A ladder of bounds on the lowest ¹Σ⁺, ³Σ⁺ and ³Π levels of HeH₃³⁺ (line, R = 3 bohr)

Two electrons move in the continuum around fixed nuclei: He, H(1), H(2) and H(3) lie on a line in that order, with spacing R, where R = 3. In atomic units Ĥ = h₁ + h₂ + 1/r₁₂, with h = −∇²/2 − 2/r_He − 1/r_H(1) − 1/r_H(2) − 1/r_H(3). Energies omit the nuclear repulsion, 2·1/3 + 2/3 + 1/6 + 2/6 + 2/9 ≈ 2.056. The point group is C∞v, of whose rotations about the z axis only multiples of 45° are used to sort the states. In each of the sectors ¹Σ⁺ (totally symmetric), ³Σ⁺ and ³Π (transforming like x), the levels are E₀ ≤ E₁ ≤ …, with each multiplet counted once. Enclose E₀.

Bounds are rounded outwards (lower ones and ρ down, upper ones up). Percentage gaps come from the printed numbers.

The simplest bound unites the centres. With the hydrogen-like g_A = −∇²/2 − 5/r_A, h = (2/5)g_He + (1/5)g_H(1) + (1/5)g_H(2) + (1/5)g_H(3), so dropping the repulsion and filling each g's shells gives at least −25 for singlets (1s²) and −15.625 for triplets (1s 2s). The states of h below −0.601 are counted by the eigenvalues above 1 of its Birman–Schwinger kernel. Expanding that in 2024 Sturmians, with a bound on the rest, shows that eigenvalue number 24 is at most 0.997, so there are only 23: 9×σ + 5×π + 2×δ. Gaussian orbitals |i⟩ approximate those, and 5×σ + 2×π more allow for correlation. Bounds on their residuals prove h ≥ Σ eᵢ|i⟩⟨i| − 0.601(1 − P), where P projects on all 32. These are the main ones used below, with their radius about the centre of charge, their mean inverse distance from each kind of centre (which shows where they sit) and their e:

orbital | √⟨r²⟩ | ⟨1/r_He⟩ | ⟨1/r_H(1)⟩ | ⟨1/r_H(2)⟩ | ⟨1/r_H(3)⟩ | e
1σ | 3.66 | 2.00 | 0.34 | 0.17 | 0.11 | −2.6337
2σ | 1.84 | 0.34 | 0.97 | 0.43 | 0.19 | −1.6664
3σ | 3.07 | 0.22 | 0.43 | 0.89 | 0.37 | −1.4645
4σ | 4.97 | 0.17 | 0.24 | 0.42 | 0.90 | −1.1886
1π | 3.5 | 0.46 | 0.38 | 0.21 | 0.13 | −1.1151
5σ | 3.5 | 0.48 | 0.52 | 0.33 | 0.23 | −1.0017
2π | 3.7 | 0.28 | 0.33 | 0.34 | 0.21 | −0.9457
3π | 4.6 | 0.24 | 0.28 | 0.30 | 0.26 | −0.7855
4π | 5.6 | 0.24 | 0.24 | 0.17 | 0.13 | −0.6523

¹Σ⁺ has 14·15/2 (σ⊗σ) + 7·8/2 (π⊗π) + 2·3/2 (δ⊗δ) = 136 configurations. ³Σ⁺ has 14·13/2 (σ⊗σ) + 7·6/2 (π⊗π) + 2·1/2 (δ⊗δ) = 113 configurations. ³Π has 14·7 (σ⊗π) + 7·2 (π⊗δ) = 112 configurations. Without repulsion a configuration has its bare energy, the sum of its e. A state with an electron outside P is only known to lie above −2.6337 − 0.601 = −3.2347, a ceiling on every bound from these orbitals. Bazley's projection restores part of the repulsion: by Cauchy–Schwarz, 1/r₁₂ is at least the operator that is (Q r₁₂ Q)⁻¹ on a set Q of configurations and 0 elsewhere, so that replacement lowers every level.

Alone in Q, a configuration is lifted by 1/⟨r₁₂⟩, which is less than its true ⟨1/r₁₂⟩, while the others stay at their bare energies. The lowest few are:

sector | configuration | bare | ⟨r₁₂⟩ | bare + 1/⟨r₁₂⟩ | ⟨1/r₁₂⟩
¹Σ⁺ | (1σ)² | −2.6337 − 2.6337 = −5.2674 | 1.095 | −4.35 | 1.25
¹Σ⁺ | 1σ 2σ | −2.6337 − 1.6664 = −4.3001 | 3.568 | −4.02 | 0.346
¹Σ⁺ | 1σ 3σ | −2.6337 − 1.4645 = −4.0982 | 5.771 | −3.92 | 0.223
¹Σ⁺ | 1σ 4σ | −2.6337 − 1.1886 = −3.8223 | 7.864 | −3.70 | 0.168
³Σ⁺ | 1σ 2σ | −2.6337 − 1.6664 = −4.3001 | 3.613 | −4.02 | 0.319
³Σ⁺ | 1σ 3σ | −2.6337 − 1.4645 = −4.0982 | 5.791 | −3.93 | 0.209
³Σ⁺ | 1σ 4σ | −2.6337 − 1.1886 = −3.8223 | 7.878 | −3.70 | 0.157
³Σ⁺ | 1σ 5σ | −2.6337 − 1.0017 = −3.6354 | 3.622 | −3.36 | 0.383
³Π | 1σ 1π | −2.6337 − 1.1151 = −3.7488 | 2.895 | −3.40 | 0.423
³Π | 1σ 2π | −2.6337 − 0.9457 = −3.5794 | 4.945 | −3.38 | 0.267
³Π | 1σ 3π | −2.6337 − 0.7855 = −3.4192 | 5.929 | −3.25 | 0.234
³Π | 1σ 4π | −2.6337 − 0.6523 = −3.2860 | 5.315 | −3.10 | 0.229

With Q made of all configurations of the lowest orbitals (59 s in all), each sector's first two levels are bounded as follows:

orbitals | size of Q in ¹Σ⁺ | E₀ ≥ | E₁ ≥ | size of Q in ³Σ⁺ | E₀ ≥ | E₁ ≥ | size of Q in ³Π | E₀ ≥ | E₁ ≥
1 | 1 | −4.3541 | −4.3001 | 0 | −4.3001 | −4.0982 | 0 | −3.7488 | −3.5794
2 | 3 | −4.3529 | −4.0982 | 1 | −4.0982 | −4.0234 | 0 | −3.7488 | −3.5794
3 | 6 | −4.3519 | −4.0258 | 3 | −4.0331 | −3.8857 | 0 | −3.7488 | −3.5794
4 | 10 | −4.3513 | −4.0257 | 6 | −4.0330 | −3.8824 | 0 | −3.7488 | −3.5794
7 | 16 | −4.3410 | −4.0248 | 10 | −4.0324 | −3.8797 | 5 | −3.5794 | −3.4192
11 | 31 | −4.3290 | −4.0235 | 22 | −4.0308 | −3.8768 | 14 | −3.4407 | −3.4192
23 | 63 | −4.3264 | −4.0231 | 47 | −4.0306 | −3.8757 | 55 | −3.4385 | −3.3221
27 | 90 | −4.2935 | −4.0209 | 71 | −4.0293 | −3.8736 | 78 | −3.4375 | −3.3193
32 | 136 | −4.2673 | −4.0196 | 113 | −4.0289 | −3.8720 | 112 | −3.4363 | −3.3172

For a normalized ψ of K symmetrized correlated Gaussians, λ = ⟨Ĥ⟩ is an upper bound and r = (Ĥ − λ)ψ is the residual. If λ < ρ ≤ E₁, then (Ĥ − E₀)(Ĥ − ρ) ≥ 0, which gives Temple's E₀ ≥ λ − ‖r‖²/(ρ − λ). Even with half its kinetic energy, h is certified to stay above −6. So with T the electrons' kinetic energy and any s > 0, Ĥ + c ≥ (T + s)/2 for c = 12 + s/2. Dividing the product by Ĥ + c discounts the residual's short wavelengths, and gives the weighted bound E₀ ≥ λ − μ(ρ + c)/(ρ − λ) for a certified μ ≥ 2⟨r|(T + s)⁻¹|r⟩. Both norms are rounded up far enough to cover the rounding of λ.

¹Σ⁺ has ρ = −4.02, s = 5 and c = 14.5:

K | λ | ‖r‖² | μ | Temple's bound | weighted bound | seconds
4 | −4.119 | 4.35 | 0.0511 | −48.1 | −9.529 | 0.2
8 | −4.145 | 2.68 | 0.0185 | −25.6 | −5.697 | 0.5
16 | −4.157 | 1.62 | 0.00577 | −16.0 | −4.599 | 1.1
32 | −4.1603 | 0.975 | 0.00118 | −11.11 | −4.2485 | 2.3
64 | −4.1608 | 0.349 | 0.000138 | −6.64 | −4.1711 | 6.2
128 | −4.160912 | 0.148 | 1.19×10⁻⁵ | −5.22 | −4.161798 | 18
256 | −4.1609169 | 0.0660 | 1.26×10⁻⁶ | −4.630 | −4.1610107 | 62

In the last row ρ − λ = 0.1409169, so the weighted bound subtracts 1.26×10⁻⁶·10.48/0.1409169 ≤ 0.0000938.

³Σ⁺ has ρ = −3.872, s = 5 and c = 14.5:

K | λ | ‖r‖² | μ | Temple's bound | weighted bound | seconds
4 | −3.900 | 3.56 | 0.0581 | −131.1 | −25.954 | 0.2
8 | −3.972 | 3.12 | 0.0449 | −35.2 | −8.744 | 0.5
16 | −3.995 | 1.90 | 0.0136 | −19.5 | −5.171 | 1.0
32 | −4.002 | 1.10 | 0.00305 | −12.47 | −4.252 | 2.2
64 | −4.0044 | 0.413 | 0.000390 | −7.13 | −4.0358 | 5.9
128 | −4.00460 | 0.191 | 3.53×10⁻⁵ | −5.45 | −4.00743 | 17
256 | −4.004617 | 0.0784 | 3.52×10⁻⁶ | −4.596 | −4.004900 | 60

In the last row ρ − λ = 0.132617, so the weighted bound subtracts 3.52×10⁻⁶·10.628/0.132617 ≤ 0.000283.

³Π has ρ = −3.318, s = 5 and c = 14.5 (its Gaussians also reach ³Φ, which Bazley's bound puts above −3.2347):

K | λ | ‖r‖² | μ | Temple's bound | weighted bound | seconds
4 | −3.375 | 2.20 | 0.0142 | −42.0 | −6.161 | 0.3
8 | −3.400 | 1.98 | 0.0131 | −27.6 | −5.187 | 0.8
16 | −3.412 | 1.37 | 0.00509 | −18.0 | −4.018 | 1.7
32 | −3.415 | 0.647 | 0.00110 | −10.09 | −3.542 | 3.9
64 | −3.4158 | 0.330 | 0.000197 | −6.80 | −3.4384 | 10
128 | −3.41597 | 0.146 | 4.02×10⁻⁵ | −4.91 | −3.42056 | 29
256 | −3.41598 | 0.129 | 1.17×10⁻⁵ | −4.74 | −3.41732 | 93

In the last row ρ − λ = 0.09798, so the weighted bound subtracts 1.17×10⁻⁵·11.182/0.09798 ≤ 0.00134.

Here are the lower bounds together. In brackets is each one's gap to the best upper bound, relative to the ionization energy (the ion's ground energy, from a separate trial function, less this level's upper bound: −2.615 + 4.160 = 1.545 for ¹Σ⁺, −2.615 + 4.004 = 1.389 for ³Σ⁺, −2.615 + 3.415 = 0.800 for ³Π).

method | ¹Σ⁺ | ³Σ⁺ | ³Π
united centres | −25 (1349%) | −15.625 (837%) | −15.625 (1526%)
bare | −5.2674 (72%) | −4.3001 (21%) | −3.7488 (42%)
Bazley, one configuration | −4.3541 (13%) | −4.0982 (6.7%) | −3.5794 (20%)
Bazley, 32 orbitals | −4.2673 (6.9%) | −4.0289 (1.7%) | −3.4363 (2.5%)
Temple | −4.630 (30%) | −4.596 (43%) | −4.74 (166%)
weighted | −4.1610107 (0.0061%) | −4.004900 (0.020%) | −3.41732 (0.17%)
E₀ ∈ | [−4.1610107, −4.1609169] | [−4.004900, −4.004617] | [−3.41732, −3.41598]

³Σ⁺ − ¹Σ⁺ is in [0.1560169, 0.1563937], and the first row whose bound on ³Σ⁺ proves that order is "Bazley, one configuration". ³Π − ¹Σ⁺ is in [0.7435969, 0.7450307], and the first row whose bound on ³Π proves that order is "bare". Adding at least 2.055 for the centres puts ¹Σ⁺ above −2.107, at least 0.740 above separated ground-state He + H⁺ + H⁺ + H⁺ (at most −(2 − 5/16)² ≤ −2.847, by a screened 1s² trial function). Adding at least 2.055 for the centres puts ³Σ⁺ above −1.950, at least 0.550 above separated ground-state He⁺ + H + H⁺ + H⁺ (−2 − 1/2 = −2.5). The lowest triplet is ³Σ⁺, as the same methods give ³Π ≥ −3.41732 and at least −3.2347 in every other sector. The last trial functions have these means, which are not bounds (Σ runs over the electrons, and equivalent centres are averaged):

state | kinetic energy | r₁₂ | 1/r₁₂ | Σ1/r_He | Σ1/r_H(1) | Σ1/r_H(2) | Σ1/r_H(3)
¹Σ⁺ | 2.771 | 1.68 | 0.854 | 3.203 | 0.784 | 0.364 | 0.232
³Σ⁺ | 2.494 | 5.07 | 0.225 | 2.224 | 0.971 | 0.910 | 0.395
³Π | 2.320 | 5.24 | 0.221 | 2.213 | 0.694 | 0.514 | 0.323